Counting the levels of a string-breaking potential for charmonium

In the continuum in three dimensions, H = −0.625∇² + V(r), in GeV and GeV⁻¹, for two quarks of mass 1.6, with V(r) = −0.5/r + (1 − e^(−0.2r)). For E = 0.999, 0.998 and 0.97, limit the number N(ℓ) of levels below E with angular momentum ℓ, and the total Σ(2ℓ + 1)N(ℓ).

Limits and their constants are rounded outwards to the digits shown (lower ones down, upper ones up), before being turned into whole counts; bounds on q may have an extra margin. The tables' limits come from the printed numbers.

In t = ln r, N(ℓ) counts the levels of −d²/dt² − q below −λ², where λ = ℓ + ½ and q = r²(E − V)/0.625. At E = 0.999, q = 0.8r − 0.0016r² + 1.6r²e^(−0.2r), which peaks at r ≈ 250 and vanishes at 500. As q ≤ 100.01 ≤ 10.5², only ℓ ≤ 9 can count (Hardy). Each nodal interval needs its own share of ∫q₊^p dt, where q₊ = max(q, 0) (Bargmann for p = 1, otherwise Glaser–Martin–Grosse–Thirring):
∫q₊ dt ≈ 240.00, times 1/2, gives N ≤ 120.1/λ
∫q₊² dt ≈ 14554, times 3/16, gives N ≤ 2729/λ³
∫q₊⁴ dt ≈ 9.2437×10⁷, times 945/8192, gives N ≤ 10670000/λ⁷
∫√q₊ dt ≈ 37.651, times 2/π, gives N ≤ 23.97, as V is monotonic (Calogero–Cohn)
Solvable wells in t, with y ∝ r^b, give both limits. Morse's c + A(2y − y²) has ⌈(√A − √(λ² − c))/|b| − ½⌉ levels. A negative count means none. Interval arithmetic proves:
(a) Aimed at ℓ = 0, y = r/250 allows q ≥ 100(2y − y²), so N ≥ ⌈9.500 − λ⌉.
(b) Aimed at ℓ = 6, y = r/250 allows q ≤ 24.01 + 76(2y − y²), so N ≤ ⌈8.218 − √(λ² − 24.01)⌉ for λ² > 24.01.
(c) Aimed at ℓ = 0, y = (r/180)^(2/3) allows q ≤ 130(2y − y²), so N ≤ ⌈16.603 − 3λ/2⌉.
The table has the three integral limits that depend on λ, which are to be rounded down, and the lettered ones, which are to be rounded up. Then come the range that all the limits prove, Calogero and Cohn's included, and the true N from a validated node count.
ℓ | p=1 | p=2 | p=4 | (a) | (b) | (c) | proved | N
0 | 240.2 | 21900 | 1370000000 | 9.00 | none | 15.86 | 9–16 | 12
1 | 80.1 | 809 | 625000 | 8.00 | none | 14.36 | 8–15 | 11
2 | 48.1 | 175 | 17500 | 7.00 | none | 12.86 | 7–13 | 10
3 | 34.4 | 63.7 | 1660 | 6.00 | none | 11.36 | 6–12 | 8
4 | 26.7 | 29.95 | 286 | 5.00 | none | 9.86 | 5–10 | 7
5 | 21.9 | 16.5 | 70.1 | 4.00 | 5.73 | 8.36 | 4–6 | 5
6 | 18.5 | 9.94 | 21.8 | 3.00 | 3.95 | 6.86 | 3–4 | 4
7 | 16.1 | 6.47 | 7.994 | 2.00 | 2.54 | 5.36 | 2–3 | 3
8 | 14.2 | 4.45 | 3.33 | 1.00 | 1.28 | 3.86 | 1–2 | 2
9 | 12.7 | 3.19 | 1.53 | 0.00 | 0.08 | 2.36 | 0–1 | 1
The total, 419, is bracketed by 9 + 24 + 35 + 42 + 45 + 44 + 39 + 30 + 17 = 285 and 16 + 45 + 65 + 84 + 90 + 66 + 52 + 45 + 34 + 19 = 516. For ℓ ≤ 9, Bargmann alone allows 2363, and all the integrals 1028.

At E = 0.998, q = 0.8r − 0.0032r² + 1.6r²e^(−0.2r), which peaks at r ≈ 130 and vanishes at 250. As q ≤ 50.01 ≤ 7.5², only ℓ ≤ 6 can count. The integrals are about 140.00, 4534.9334, 6667700 and 28.482, so N ≤ 70.01/λ, 850.4/λ³, 769200/λ⁷ and 18.14.
(a) Aimed at ℓ = 0, y = r/120 allows q ≥ 48(2y − y²), so N ≥ ⌈6.428 − λ⌉.
(b) Aimed at ℓ = 0, y = (r/91)^(2/3) allows q ≤ 76(2y − y²), so N ≤ ⌈12.577 − 3λ/2⌉.
ℓ | p=1 | p=2 | p=4 | (a) | (b) | proved | N
0 | 140.1 | 6810 | 98500000 | 5.92 | 11.83 | 6–12 | 9
1 | 46.7 | 252 | 45100 | 4.92 | 10.33 | 5–11 | 8
2 | 28.1 | 54.5 | 1270 | 3.92 | 8.83 | 4–9 | 7
3 | 20.1 | 19.9 | 120 | 2.92 | 7.33 | 3–8 | 6
4 | 15.6 | 9.34 | 20.6 | 1.92 | 5.83 | 2–6 | 4
5 | 12.8 | 5.12 | 5.06 | 0.92 | 4.33 | 1–5 | 2
6 | 10.8 | 3.10 | 1.57 | −0.08 | 2.83 | 0–1 | 1
The total, 181, is bracketed by 6 + 15 + 20 + 21 + 18 + 11 = 91 and 12 + 33 + 45 + 56 + 54 + 55 + 13 = 268.

At E = 0.97, q = 0.8r − 0.048r² + 1.6r²e^(−0.2r), which peaks at r ≈ 9.7 and vanishes at 23.6. As q ≤ 24.88 ≤ 5.5², only ℓ ≤ 4 can count. The integrals are about 43.473, 755.48, 330530 and 13.117, so N ≤ 21.74/λ, 141.7/λ³, 38130/λ⁷ and 8.36.
Pöschl and Teller's c + Ay/(1 + y)² has ⌈(√(A + b²/4) − 2√(λ² − c))/b − ½⌉ levels.
(a) Aimed at ℓ = 3, y = r/9.7 allows q ≥ −7.13 + 32(2y − y²), so N ≥ ⌈5.156 − √(λ² + 7.13)⌉.
(b) Aimed at ℓ = 0, y = (r/11)^(5/4) allows q ≥ −0.34 + 24(2y − y²), so N ≥ ⌈3.419 − 4√(λ² + 0.34)/5⌉.
(c) Aimed at ℓ = 3, y = (r/9.1)^(5/2) allows q ≤ 5.89 + 80y/(1 + y)², so N ≤ ⌈3.113 − 4√(λ² − 5.89)/5⌉ for λ² > 5.89.
(d) Aimed at ℓ = 0, y = (r/7.3)² allows q ≤ 0.18 + 124y/(1 + y)², so N ≤ ⌈5.091 − √(λ² − 0.18)⌉.
ℓ | p=1 | p=2 | p=4 | (a) | (b) | (c) | (d) | proved | N
0 | 43.5 | 1140 | 4890000 | 2.43 | 2.80 | none | 4.83 | 3–5 | 4
1 | 14.5 | 41.99 | 2240 | 2.09 | 2.13 | none | 3.66 | 3–4 | 3
2 | 8.70 | 9.07 | 62.5 | 1.49 | 1.36 | 2.64 | 2.63 | 2–3 | 2
3 | 6.22 | 3.31 | 5.93 | 0.75 | 0.58 | 1.10 | 1.62 | 1–2 | 1
4 | 4.84 | 1.56 | 1.03 | −0.08 | −0.22 | 0.09 | 0.62 | 0–1 | 0
The total, 30, is bracketed by 3 + 9 + 10 + 7 = 29 and 5 + 12 + 15 + 14 + 9 = 55.

Where the rounded working above lands on a short decimal, the bound is taken one unit further out, to allow for the digits not shown.